Barta bounds for the 1sσ level of NB¹¹⁺ at R = 0.2

An electron in ℝ³ has H = −½Δ − 7/r_A − 5/r_B in atomic units, with A and B fixed 0.2 apart. With ξ = (r_A+r_B)/0.2 and η = (r_B−r_A)/0.2, 1sσ is f(ξ)g(η), where f has no node and g has no node. We enclose its energy E without any integral.

Bounds are rounded outwards (lower ones down, upper ones up). Gaps come from the printed bounds.

The atomic ψ = exp(−7r_A) has Hψ/ψ = −49/2 − 5/r_B, which has no floor. With both cusps, exp(−7r_A − 5r_B) has Hψ/ψ = −37 − 35cos θ, where AB subtends θ at the electron, so −72 ≤ E ≤ −2.

For E = −50p², 2r_Ar_B(H−E) acts on fg as the sum of
X = −(ξ²−1)∂² − 2ξ∂ + p²(ξ²−1) − 2.4ξ and Y = −(1−η²)∂² + 2η∂ + p²(1−η²) − 0.4η.
X's lowest eigenvalue α and Y's lowest β grow with p and cancel at 1sσ, so α + β ≥ 0 at some p proves E ≥ −50p². By Barta's inequality they lie within the ranges of Xf/f and Yg/g for positive trial functions.

From below, take p = 1.002, t = (ξ−1)/(ξ+1) in [0,1), and f = (ξ+1)^(0.2) e^(−1.002ξ)h(t). Then Xf/f has the term (2.004×1.2 − 2.4)ξ ≥ 0.0048, and the rest is −0.6008 − 0.04t − [t(1−t)²h″ + (1 − 5.608t + 0.6t²)h′]/h. Put h = exp(∫v dt) with v = 0.01. That makes the rest
−0.6108 + 0.0160t − 0.0058t² − 0.0001t³,
which runs from −0.6108 at t = 0 to −0.6007 at 1. Adding the ξ term's 0.0048, α ≥ −0.606.
Put g = exp(∫v dη) with v = 0.23 + 0.33η − 0.04η². Then Yg/g = 1.0040 − 0.4η − 1.0040η² − (1−η²)(0.3829 + 0.0718η + 0.0905η² − 0.0264η³ + 0.0016η⁴) + 2η(0.23 + 0.33η − 0.04η²)
= 0.6211 − 0.0118η − 0.0516η² + 0.0182η³ + 0.0889η⁴ − 0.0264η⁵ + 0.0016η⁶,
whose turning and end values are 0.6800 at η = −1, 0.6182 at −0.50, 0.6218 at −0.11, 0.6088 at 0.57 and 0.6400 at 1. So β ≥ 0.608, α + β ≥ 0.002, and E ≥ −50(1.002)² ≥ −50.21. Here and below, coefficients are shown rounded, but each step and value uses the exact ones.

From above, take p = 0.995, and f = (ξ+1)^(0.206) e^(−0.995ξ)h(t). Then Xf/f has the term (1.99×1.206 − 2.4)ξ ≤ −0.00006, and the rest is −0.6159 − 0.0424t − [t(1−t)²h″ + (1 − 5.568t + 0.588t²)h′]/h. Put h = exp(∫v dt) with v = 0.008. That makes the rest
−0.6239 + 0.0020t − 0.0046t² − (6×10⁻⁵)t³,
whose turning and end values are −0.6239 at t = 0, −0.6237 at 0.22 and −0.6265 at 1. Adding the ξ term's −0.00006, α ≤ −0.623.
Put g = exp(∫v dη) with v = 0.242 + 0.311η − 0.042η². Then Yg/g = 0.9900 − 0.4η − 0.9900η² − (1−η²)(0.3696 + 0.0665η + 0.0764η² − 0.0261η³ + 0.0018η⁴) + 2η(0.242 + 0.311η − 0.042η²)
= 0.6205 + 0.0175η − 0.0749η² + 0.0086η³ + 0.0746η⁴ − 0.0261η⁵ + 0.0018η⁶,
whose turning and end values are 0.6220 at η = −1, 0.5911 at −0.70, 0.6215 at 0.12, 0.6127 at 0.71 and 0.6220 at 1. So β ≤ 0.622, α + β ≤ −0.001, and E ≤ −50(0.995)² ≤ −49.50.

At p = 1.002, α's floor −0.606 becomes −0.636 without the coefficient 0.01. At p = 1.002, β's floor 0.608 becomes 0.18 without the coefficient 0.23, −0.02 without the coefficient 0.33 and 0.583 without the coefficient −0.04. Without (ξ+1)^(0.2), Xf/f would fall like −0.396ξ and give no bound.

Tuning p and the polynomials in the two exponents, of the listed degrees in t and η, gives these bounds on E. It starts from a fit to the finite-difference results below. The slack is how far the floors lie under α and β at the true p.
degrees | lower | upper | gap/(−E) | slack under α, β | time
0, 0 | −91.3 | −41.7 | 100% | 0.03, 1 | 7 ms
0, 1 | −72.1 | −44.6 | 55% | 0.03, 0.6 | 0.1 s
1, 2 | −50.6 | −48.9 | 3.4% | 0.0006, 0.03 | 0.1 s
1, 3 | −49.93 | −49.54 | 0.78% | 0.0006, 0.007 | 0.1 s
2, 4 | −49.797 | −49.719 | 0.16% | 2×10⁻⁵, 0.002 | 0.1 s
3, 6 | −49.7590 | −49.7559 | 0.0062% | 1×10⁻⁶, 7×10⁻⁵ | 0.2 s
4, 8 | −49.757499 | −49.757404 | 0.00019% | <10⁻⁶, 2×10⁻⁶ | 0.2 s

Finite differences, uncertified, give E ≈ −49.7575 and α = −β ≈ −0.6154. At degree 3, the best Yg/g touches its floor at −0.55 (weight 0.44) and 0.68 (weight 0.56), the weights being the Lagrange multipliers of the search for the highest floor. As a distribution these have ⟨η⟩ = 0.14 and ⟨η²⟩ = 0.39, against the true 0.16 and 0.37.